Ising model on the honeycomb lattice, with J₁, J₂, J₃, J₄, J₆ and h

The infinite honeycomb lattice consists of the integer points (x, y) with x − y not divisible by 3, with metric R² = x² + xy + y². Each site has a spin σ = ±1, and H = Σ J σᵢσⱼ − Σ h σᵢ, counting each pair once, with couplings labelled by symmetry class.

class | R² | example | pairs per site
1 | 1 | (1,0) to (0,1) | 3/2
2 | 3 | (2,0) to (0,1) | 3
3 | 4 | (−1,0) to (1,0) | 3/2
4 | 7 | (−2,0) to (0,1) | 3
6 | 12 | (−2,0) to (0,2) | 3

Bound the ground-state energy per site, E₀, for (J₁, J₂, J₃, J₄, J₆, h) = (10, 1, 3, 2, 2, 56), (−5, 2, 1, 1, 1, 8), (5, 1, 2, 1, −1, 32), (6, 1, −2, 1, 1, 29) and (−12, −9, 6, 5, 4, 6).

With spatial averages M = ⟨σ⟩ and C = ⟨σᵢσⱼ⟩, the energy per site is E = (3/2)J₁C₁ + 3J₂C₂ + (3/2)J₃C₃ + 3J₄C₄ + 3J₆C₆ − hM. An inequality that holds in every state of a small cluster can be averaged over all the cluster's symmetry images. That makes it a linear constraint on these moments in any configuration, periodic or not. Below, a, b, c, … are the values on a cluster's sites, in order, and brackets give the classes of their pairs. Each step adds a constraint that the last optimum violates, and minimizes E again. The steps were picked from a wider search, with the final certificate known.

For (10, 1, 3, 2, 2, 56), E = −56M + 15C₁ + 3C₂ + (9/2)C₃ + 6C₄ + 6C₆. Term by term, E ≥ −181/2 at the moments (M, C₁, C₂, C₃, C₄, C₆) = (1, −1, −1, −1, −1, −1).
On the pair a (1,0), b (0,1) [in class 1], L₁ = ⟨(1−a)(1−b)⟩ = 1 − 2M + C₁ ≥ 0. It was −2 at the last optimum; now linear programming gives E ≥ −121/2 at (1, 1, −1, −1, −1, −1).
On (−2,0), (0,2) [in class 6], L₂ = ⟨(1−a)(1−b)⟩ = 1 − 2M + C₆ ≥ 0. It was −2; now E ≥ −97/2 at (1, 1, −1, −1, −1, 1).
On (−2,0), (0,1) [in class 4], L₃ = ⟨(1−a)(1−b)⟩ = 1 − 2M + C₄ ≥ 0. It was −2; now E ≥ −73/2 at (1, 1, −1, −1, 1, 1).
On (−1,0), (1,0) [in class 3], L₄ = ⟨(1−a)(1−b)⟩ = 1 − 2M + C₃ ≥ 0. It was −2; now E ≥ −69/2 at (0, −1, −1, −1, −1, −1).
On the triangle a (1,0), b (3,1), c (0,2) [ac in class 2; ab, bc in 4], ⟨(a+b+c)²⟩ = 3 + 2C₂ + 4C₄ ≥ 1, as the sum is odd, so L₅ = 1 + C₂ + 2C₄ ≥ 0. It was −2; now E ≥ −31 at (1/2, 0, −1, 0, 0, 0).
On (2,0), (0,1) [in class 2], L₆ = ⟨(1−a)(1−b)⟩ = 1 − 2M + C₂ ≥ 0. It was −1; now E ≥ −181/6 at (1/3, −1/3, −1/3, −1/3, −1/3, −1/3).
On the centred triangle a (3,−2), b (−1,0), c (1,0), d (1,2) [ac, bc, cd in 3; ab, ad, bd in 6], ⟨(a+b+c+d−1)²⟩ = 5 − 8M + 6C₃ + 6C₆ ≥ 1, so L₇ = 2 − 4M + 3C₃ + 3C₆ ≥ 0. It was −4/3; now E ≥ −169/6 at (1/3, −1/3, −1/3, 1/9, −1/3, −1/3).
On a (0,−1), b (1,0), c (2,0), d (−1,1) [bc in 1; ab, ad, bd in 2; ac, cd in 4], ⟨(a+b+c+d−1)²⟩ = 5 − 8M + 2C₁ + 6C₂ + 4C₄ ≥ 1, so L₈ = 2 − 4M + C₁ + 3C₂ + 2C₄ ≥ 0. It was −4/3; now E ≥ −28 at (1/2, 0, 0, 0, 0, 0).
On a (2,−2), b (1,−1), c (−2,0), d (−1,0), e (0,1), f (0,2) [ab, cd, ef in 1; bd, be, de in 2; ad, ae, bc, bf, ce, df in 4; ac, af, cf in 6], ⟨(a+b+c+d+e+f−3)²⟩ = 15 − 36M + 6C₁ + 6C₂ + 12C₄ + 6C₆ ≥ 1, so L₉ = 7 − 18M + 3C₁ + 3C₂ + 6C₄ + 3C₆ ≥ 0. It was −2; now E ≥ −26 at (1/2, 0, 0, 0, 1/3, 0).
The certificate is E + 26 = 12L₁ + (21/8)L₂ + (33/8)L₄ + (1/8)L₇ + L₉, in which no term is negative. From above, a search of periodic cells suggests σ = −1 only where 7x − y ≡ 1, 5, 10, 14 mod 24 (16-site cell). Per cell 12 of 24, 16 of 48, 12 of 24, 20 of 48 and 24 of 48 pairs are antiparallel, and the moments are (1/2, 0, 1/3, 0, 1/6, 0), so E₀ = −26.
Relative to the ordering energy (a uniformly random configuration’s energy minus this one’s), 26, the gap went 248%, 133%, 87%, 40%, 33%, 19%, 16%, 8.3%, 7.7%, 0, and dropping one constraint reopens it to 78% (L₁), 13% (L₂), 7.1% (L₄), 1.9% (L₇) or 7.7% (L₉). The simpler choice of σ = −1 only at (0,1), with periods (3,0), (0,3) (6-site √3×√3 cell) has moments (2/3, 1/3, 1/3, 1/3, 1/3, 1/3), so the certificate's nonzero term is L₇ = 4/3, and it lies (1/8)·(4/3) = 1/6 above the lower bound.

For (−5, 2, 1, 1, 1, 8), E = −8M − (15/2)C₁ + 6C₂ + (3/2)C₃ + 3C₄ + 3C₆. With L₁ to L₉, E ≥ −16 at (0, 1, −1, 1/3, 0, −1).
On (1,0), (2,0), (0,1) [ab, ac in 1; bc in 2], (b+c−a)² ≥ 1 gives L₁₀ = 1 − 2C₁ + C₂ ≥ 0. It was −2; now E ≥ −17/2 at (1/6, 1/3, −1/3, 2/9, −1/3, −2/3).
On (2,−2), (−2,0), (0,2) [all pairs in class 6], (a+b+c)² ≥ 1 gives L₁₁ = 1 + 3C₆ ≥ 0. It was −1; now E ≥ −108/13 at (3/13, 5/13, −3/13, −1/39, −5/13, −1/3).
On a (0,−2), b (1,0), c (2,0), d (−2,2) [bc in 1; ab, bd in 4; ac, ad, cd in 6], ⟨(a+b+c+d−1)²⟩ = 5 − 8M + 2C₁ + 4C₄ + 6C₆ ≥ 1, so L₁₂ = 2 − 4M + C₁ + 2C₄ + 3C₆ ≥ 0. It was −4/13; now E ≥ −74/9 at (7/27, 11/27, −5/27, −11/81, −11/27, −5/27).
On a (1,0), b (0,1), c (3,1), d (0,2) [ab, bd in 1; ad in 2; ac, cd in 4; bc in a further class 5, with R² = 9], ⟨(a−b+c+d−1)²⟩ = 5 − 4M − 4C₁ + 2C₂ + 4C₄ − 2C₅ ≥ 1, so 2 − 2M − 2C₁ + C₂ + 2C₄ − C₅ ≥ 0. On a (2,−2), b (−1,0), c (2,0), d (0,2) [ac, cd in 3; ab, bd in 4; bc in 5; ad in 6], ⟨(a+b+c+d−1)²⟩ = 5 − 8M + 4C₃ + 4C₄ + 2C₆ + 2C₅ ≥ 1, so 2 − 4M + 2C₃ + 2C₄ + C₆ + C₅ ≥ 0. Adding these two cancels C₅ and leaves L₁₃ = 4 − 6M − 2C₁ + C₂ + 2C₃ + 4C₄ + C₆ ≥ 0. It was −52/81; now E ≥ −252/31 at (9/31, 35/93, −23/93, −1/31, −22/93, −23/93).
On the centred triangle a (1,−1), b (1,0), c (2,0), d (0,1) [ab, bc, bd in 1; ac, ad, cd in 2], ⟨(a−b+c+d−1)²⟩ = 5 − 4M − 6C₁ + 6C₂ ≥ 1, so L₁₄ = 2 − 2M − 3C₁ + 3C₂ ≥ 0. It was −14/31; now E ≥ −38/5 at (1/5, 7/15, −1/15, −1/15, −1/3, −1/3).
The certificate is E + 38/5 = (1/10)L₇ + (6/5)L₁₀ + (2/5)L₁₁ + (3/10)L₁₂ + (3/5)L₁₃ + (7/5)L₁₄. Take σ = −1 only where x + y ≡ 0, 1 mod 5 (10-site cell). Per cell 4 of 15, 16 of 30, 8 of 15, 20 of 30 and 20 of 30 pairs are antiparallel, which matches the optimum, so E₀ = −38/5.
Relative to the ordering energy, 38/5, the gap went 111%, 12%, 9.3%, 8.2%, 7.0%, 0, and dropping one constraint reopens it to 0.88% (L₇), 5.3% (L₁₀), 0.62% (L₁₁), 0.88% (L₁₂), 5.3% (L₁₃) or 7.0% (L₁₄). As C₁ = 7/15 − (2/15)L₇ − (8/5)L₁₀ + (7/15)L₁₁ − (2/5)L₁₂ + (1/5)L₁₃ + (7/15)L₁₄, any configuration within ε of E₀ has 7/15 − (4/3)ε ≤ C₁ ≤ 7/15 + (7/6)ε.

For (5, 1, 2, 1, −1, 32), E = −32M + (15/2)C₁ + 3C₂ + 3C₃ + 3C₄ − 3C₆. With L₁ to L₁₄, E ≥ −19 at (1/2, 0, 0, 0, 0, 1).
On a (1,0), b (2,0), c (0,1), d (2,1), e (0,2) [ab, ac, bd, ce in 1; ad, ae, bc, de in 2; be, cd in 3], ⟨(a+b+c+d+e−2)²⟩ = 9 − 20M + 8C₁ + 8C₂ + 4C₃ ≥ 1, so L₁₅ = 2 − 5M + 2C₁ + 2C₂ + C₃ ≥ 0. It was −1/2; now E ≥ −189/10 at (3/5, 1/5, 1/5, 1/5, 1/5, 1).
On the regular hexagon a (1,0), b (2,0), c (0,1), d (2,1), e (0,2), f (1,2) [ab, ac, bd, ce, df, ef in 1; ad, ae, bc, bf, cf, de in 2; af, be, cd in 3], ⟨(a+b+c+d+e+f−3)²⟩ = 15 − 36M + 12C₁ + 12C₂ + 6C₃ ≥ 1, so L₁₆ = 7 − 18M + 6C₁ + 6C₂ + 3C₃ ≥ 0. It was −4/5; now E ≥ −113/6 at (2/3, 1/3, 1/3, 1/3, 1/3, 1).
On a (0,−1), b (1,−1), c (−1,0), d (1,0), e (2,0), f (−1,1), g (0,1), k (2,1), l (0,2), add these lines, whose means follow the arrows:
  −5(a + c + d + e + g + l) − 6(b + f) → −42M
  2ab + ac + bd + cf + de + dg + ek + fg + gl → 10C₁
  2af + ad + bc + be + bg + cg + df + dl + eg + fl + kl → 12C₂
  2bf + ag + cd + el → 5C₃
  bl + cl + ef − bk → 2C₄
  −2ak → −2C₆
  ce − fk → 0, in class 5
Over 2⁹ states the least sum is −19, so L₁₇ = 19 − 42M + 10C₁ + 12C₂ + 5C₃ + 2C₄ − 2C₆ ≥ 0. It was −4/3; now E ≥ −75/4 at (3/4, 1/2, 1/2, 1/2, 1/2, 1).
The certificate is E + 75/4 = (55/8)L₁ + (23/8)L₃ + (43/16)L₄ + (9/4)L₆ + (1/16)L₁₇ + (23/8)(1 − C₆). Take σ = −1 only at (1,0), with periods (2,2), (−2,4) (8-site 2×2 cell). Per cell 3 of 12, 6 of 24, 3 of 12, 6 of 24 and 0 of 24 pairs are antiparallel, which matches the optimum, so E₀ = −75/4.
Relative to the ordering energy, 75/4, the gap went 1.3%, 0.80%, 0.44%, 0, and dropping one constraint reopens it to 19% (L₁), 9.3% (L₃), 11% (L₄), 1.3% (L₆) or 0.44% (L₁₇). For general couplings the multipliers are (5h − 3J₁ − 30J₂ − 15J₃ − 30J₄)/8 on L₁, (18J₄ + h − 3J₁ − 6J₂ − 3J₃)/8 on L₃, (9J₃ + 5h − 15J₁ − 30J₂ − 30J₄)/16 on L₄, (3h − 9J₁ − 6J₂ − 9J₃ − 18J₄)/4 on L₆, (3J₁ + 6J₂ + 3J₃ + 6J₄ − h)/16 on L₁₇ and (h − 3J₁ − 6J₂ − 3J₃ − 6J₄ − 24J₆)/8 on (1 − C₆). Varying J₄ alone, the proof holds for 5/6 ≤ J₄ ≤ 3/2. Below 5/6 the structure is beaten by σ = +1 everywhere, with moments (1, 1, 1, 1, 1, 1). Above 3/2 it is beaten by σ = −1 only where x − y ≡ 1 mod 6 (4-site cell), with moments (1/2, 0, 1/3, 0, 0, 1).

For (6, 1, −2, 1, 1, 29), E = −29M + 9C₁ + 3C₂ − 3C₃ + 3C₄ + 3C₆. With L₁ to L₁₇, E ≥ −50/3 at (1/3, −1/3, −1/3, 1, 1/3, −1/3).
On (−1,0), (1,0), (1,2) [ab, bc in 3; ac in 6], (a−b+c)² ≥ 1 gives L₁₈ = 1 − 2C₃ + C₆ ≥ 0. It was −4/3; now E ≥ −46/3 at (2/3, 1/3, 1/3, 2/3, 1/3, 1/3).
On the sites of L₇, ⟨(a+b−c+d−1)²⟩ = 5 − 4M − 6C₃ + 6C₆ ≥ 1, so L₁₉ = 2 − 2M − 3C₃ + 3C₆ ≥ 0. It was −1/3; now E ≥ −76/5 at (3/5, 1/5, 1/5, 11/15, 1/5, 7/15).
On a (2,−2), b (0,−1), c (1,−1), d (−2,0), e (−1,0), f (1,0), g (2,0), k (−1,1), l (0,1), m (0,2), add:
  3g − 6(b + c + d + f + k + l) − 9(a + e + m) → −60M
  ac + bc + be + cf + de + ek + fl + kl + lm → 9C₁
  ab + af + bd + bf + bk + ce + cl + dk + el + fk + fm + km → 12C₂
  bl + ck + ef − 3(ag + gm) → −3C₃
  4(ae + em) + al + cd + cm + dl → 12C₄
  4am + ad + dm → 6C₆
  ak + bm + df − 3eg → 0, in class 5
Over 2¹⁰ states the least sum is −28, so L₂₀ = 28 − 60M + 9C₁ + 12C₂ − 3C₃ + 12C₄ + 6C₆ ≥ 0. It was −4/5; now E ≥ −15 at (2/3, 1/3, 1/3, 7/9, 1/3, 5/9).
The certificate is E + 15 = (27/4)L₁ + (3/4)L₁₈ + (1/4)L₁₉ + (1/4)L₂₀. Take σ = −1 only where 4x − y ≡ 1, 11 mod 18 (12-site cell). Per cell 6 of 18, 12 of 36, 2 of 18, 12 of 36 and 8 of 36 pairs are antiparallel, which matches the optimum, so E₀ = −15.
Relative to the ordering energy, 15, the gap went 11%, 2.2%, 1.3%, 0, and dropping one constraint reopens it to 45% (L₁), 1.8% (L₁₈), 0.74% (L₁₉) or 1.3% (L₂₀). For general couplings the multipliers are (3h − 3J₁ − 18J₂ − 3J₃ − 18J₄ − 12J₆)/4 on L₁, h − 3J₁ − 6J₂ − J₃ − 3J₄ − 4J₆ on L₃, h − 3J₁ − 3J₂ − J₃ − 6J₄ − 4J₆ on L₆, (3J₁ + 6J₂ − 5J₃ + 6J₄ − 8J₆ − h)/4 on L₁₈, (J₃ + 4J₆ + h − 3J₁ − 6J₂ − 6J₄)/4 on L₁₉ and (3J₁ + 6J₂ + J₃ + 6J₄ + 4J₆ − h)/12 on L₂₀. Varying J₄ alone, the proof holds for 1/2 ≤ J₄ ≤ 1. Below 1/2 the structure is beaten by σ = +1 everywhere, with moments (1, 1, 1, 1, 1, 1).

For (−12, −9, 6, 5, 4, 6), E = −6M − 18C₁ − 27C₂ + 9C₃ + 15C₄ + 12C₆. With L₁ to L₂₀, E ≥ −209/3 at (−5/9, 1, 1, −1, −1, −1/3).
On (0,−1), (1,0), (2,0) [bc in 1; ab in 2; ac in 4], (a−b+c)² ≥ 1 gives L₂₁ = 1 − C₁ − C₂ + C₄ ≥ 0. It was −2; now E ≥ −40 at (−1/2, 1, 1, −1, 1, −1/3).
On (0,−1), (1,0), (2,1) [ab, bc in 2; ac in 6], (a−b+c)² ≥ 1 gives L₂₂ = 1 − 2C₂ + C₆ ≥ 0. It was −4/3; now E ≥ −31 at (−1/2, 2/3, 1/3, −1, 0, −1/3).
On (−1,0), (1,0), (0,1) [bc in 1; ac in 2; ab in 3], (a+b−c)² ≥ 1 gives L₂₃ = 1 − C₁ − C₂ + C₃ ≥ 0. It was −1; now E ≥ −55/2 at (−1/4, 0, 1/3, −2/3, −2/3, −1/3).
On (1,−1), (−2,0), (0,2) [ab, ac in 4; bc in 6], (a+b+c)² ≥ 1 gives L₂₄ = 1 + 2C₄ + C₆ ≥ 0. It was −2/3; now E ≥ −27 at (0, 1/3, 1/3, −1/3, −1/3, −1/3).
On a (2,−2), b (0,−1), c (1,−1), d (−2,0), e (−1,0), f (1,0), g (2,0), k (0,1), l (0,2), add:
  c + k − (a + e + g + l) → −2M
  −(ac + be + fg) − 2(bc + kl) → −7C₁
  −(ab + af + bf + ce + cg + ck + fl + gk) − 2(bd + ek) → −12C₂
  ag + bk + gl → 3C₃
  2(ae + cd + el) + bg + cl → 8C₄
  3al + 2(ad + dl) → 7C₆
  eg − bl → 0, in class 5
Over 2⁹ states the least sum is −11, so L₂₅ = 11 − 2M − 7C₁ − 12C₂ + 3C₃ + 8C₄ + 7C₆ ≥ 0. It was −4/3; now E ≥ −339/13 at (5/13, 9/13, 5/13, 1/13, 1/13, −3/13).
On a cluster of 10 sites, optimized weights (not listed), checked on all 2¹⁰ states, give L₂₆ = 29 − 12M − 26C₁ − 29C₂ + 18C₃ + 14C₄ + 6C₆ ≥ 0. It was −48/13; now E ≥ −25 at (1/4, 2/3, 1/3, 1/6, 0, −1/3).
The certificate is E + 25 = (3/8)L₁₀ + (11/12)L₂₁ + (3/2)L₂₂ + (5/4)L₂₅ + (7/24)L₂₆. Take σ = −1 only where x − y ≡ 1, 2, 4, 5 mod 12 (8-site cell). Per cell 2 of 12, 8 of 24, 6 of 12, 12 of 24 and 16 of 24 pairs are antiparallel, and the moments are (0, 2/3, 1/3, 0, 0, −1/3), so E₀ = −25.
Relative to the ordering energy, 25, the gap went 179%, 60%, 24%, 10%, 8.0%, 4.3%, 0, and dropping one constraint reopens it to 5.2% (L₂₁), 4.8% (L₂₂), 4.0% (L₂₅) or 4.3% (L₂₆). Dropping just L₁₀ costs nothing. The simpler choice of σ = −1 only where x − y ≡ 1 mod 3 (2-site cell) has moments (0, −1, 1, −1, −1, 1), so the certificate's nonzero terms are L₁₀ = 4 and L₂₅ = 2, and it lies (3/8)·4 + (5/4)·2 = 4 above the lower bound.

The searches whose results were kept took 2 s.